Lower bounds from smaller clusters, for charges (+2, +2, −1, −2) of masses (10, 1, 1, 1) in a plane

Four point charges move in a continuous plane, with H = Σ pᵢ²/2mᵢ + Σᵢ<ⱼ qᵢqⱼ/rᵢⱼ and ħ = 1. Particles 1 to 4 have charges +2, +2, −1, −2 and masses 10, 1, 1, 1. E is the bottom of the spectrum, at zero total momentum. Labels such as 13 name groups of particles. Bound E by splitting H.

Bounds are rounded outwards (lower ones down, upper ones up). Gaps, and percentages of them, come from the printed numbers.

If H is split into pieces, E is at least the sum of their ground energies. An attraction −g/r with kinetic energy νk²/2, where the momentum k is conjugate to the separation, has the ground energy −2g²/ν. An isolated pair has ν = 1/mᵢ + 1/mⱼ:
attracting pairs | g | ν | energy alone
13 | 2 | 1.1 | −80/11
14 | 4 | 1.1 | −29.09
23 | 2 | 2 | −4
24 | 4 | 2 | −16

Drop the repulsions (12, 34) and divide each particle's kinetic energy equally among its attractions. Rounded down, the pairs get ν₁₃ = ν₁₄ = 0.55; ν₂₃ = ν₂₄ = 1, so E ≥ −2[4/0.55 + 16/0.55 + 4/1 + 16/1] ≥ −112.73. Better, particle 1 gives 0.33 to 13 and 0.67 to 14; 2 gives all to 24; 3 gives 0.48 to 13 and 0.52 to 23; 4 gives 0.97 to 14 and 0.03 to 24. Then ν₁₃ = 0.513; ν₁₄ = 1.037; ν₂₃ = 0.52; ν₂₄ = 1.03, and E ≥ −2[4/0.513 + 16/1.037 + 4/0.52 + 16/1.03] ≥ −92.91.

At zero total momentum p₁ can be eliminated, and any combination Σcₙpₙ with cⱼ − cᵢ = 1 (and c₁ = 0) is conjugate to the separation of i and j. A semidefinite program picks
k₁₃ = 0.18p₂ + p₃ + 0.06p₄, ν₁₃ = 0.762
k₁₄ = 0.37p₂ + 0.14p₃ + p₄, ν₁₄ = 0.977
k₂₃ = −0.44p₂ + 0.56p₃ − 0.06p₄, ν₂₃ = 0.921
k₂₄ = −0.72p₂ − 0.13p₃ + 0.28p₄, ν₂₄ = 1.468
To three decimals, Σνk² is 1.098p₂² + 1.095p₃² + 1.098p₄² + 0.196p₂·p₃ + 0.196p₂·p₄ + 0.196p₃·p₄, and twice the kinetic energy is 1.1p₂² + 1.1p₃² + 1.1p₄² + 0.2p₂·p₃ + 0.2p₂·p₄ + 0.2p₃·p₄. Unrounded, the latter minus the former is positive semidefinite. So E ≥ −2[4/0.762 + 16/0.977 + 4/0.921 + 16/1.468] ≥ −73.74.

A triple can also keep part of a repulsion. Each takes a positive part of the kinetic form, which fixes its three ν (rounded here, with their shares of the isolated values; the rest of each is spent in triples that lack that pair). Its energy is at least inf (hφ)/φ for its Hamiltonian h and any φ > 0 (Barta). Here log φ is a polynomial of 255 terms in compactified distances, and Bernstein expansions verify the infimum. With optimized shares:
134: potential −1.64/r₁₃ − 1.16/r₁₄ + 1.64/r₃₄, with ν₁₃ = 0.6040 (55%), ν₁₄ = 0.3017 (27%), ν₃₄ = 0.4742 (24%). Its pair 14 alone would have −8.920, and the triple is above −9.377.
234: potential −0.96/r₂₃ − 0.32/r₂₄ + 0.36/r₃₄, with ν₂₃ = 0.7427 (37%), ν₂₄ = 0.2730 (14%), ν₃₄ = 0.1345 (6.7%). Its pair 23 alone would have −2.482, and the triple is above −2.648.
123: potential −0.36/r₁₃ − 1.04/r₂₃ + 0.36/r₁₂, with ν₁₃ = 0.3282 (30%), ν₂₃ = 0.8258 (41%), ν₁₂ = 0.1284 (12%). Its pair 23 alone would have −2.620, and the triple is above −2.938.
124: potential −2.84/r₁₄ − 3.68/r₂₄ + 3.64/r₁₂, with ν₁₄ = 0.7954 (72%), ν₂₄ = 1.5531 (78%), ν₁₂ = 0.4871 (44%). Its pair 14 alone would have −20.28, and the triple is above −21.743.
So E ≥ −9.377 − 2.648 − 2.938 − 21.743 ≥ −36.71.

From above, 200 correlated Gaussians give E ≤ −33.78, in ball arithmetic. Relative to that energy:
pieces | E ≥ | gap | seconds
pairs, equal shares | −112.73 | 234% | –
pairs, tuned shares | −92.91 | 175% | –
pairs, mixed momenta | −73.74 | 118% | 0.03
triples | −36.71 | 8.7% | 250
Thus −36.71 ≤ E ≤ −33.78, from the row for triples. Triples close 93% of the gap that pairs leave.

The rest is uncertified. The triples' own trial energies add up to −36.14, so up to about 19% of their gap comes from bounding them, and the rest from the splitting. With the repulsions dropped, the best triples would give about −70.6. In the Gaussian state the repulsion is 11.2 (12) and 5.88 (34), or 43% of the pairs' gap of 39.96. Each triple's mean in that state exceeds its bound. The last column is the loss, relative to |E|, of the best splitting without that triple and its copies.
triple | mean | excess, over all copies | loss without it
134 | −8.431 | 0.946 | 10%
234 | −2.097 | 0.551 | 0.87%
123 | −2.466 | 0.472 | 0.86%
124 | −20.792 | 0.951 | 53%

The relaxations' optimal ⟨1/r⟩, beside the Gaussian state's:
pairs | coupling | pairs' optimum | triples' optimum | Gaussians
12 | +4 | dropped | 3.0 | 2.80
13 | −2 | 10.5 | 5.1 | 3.57
14 | −4 | 16.4 | 13 | 13.7
23 | −2 | 8.69 | 4.8 | 4.02
24 | −4 | 10.9 | 4.8 | 3.65
34 | +2 | dropped | 2.8 | 2.94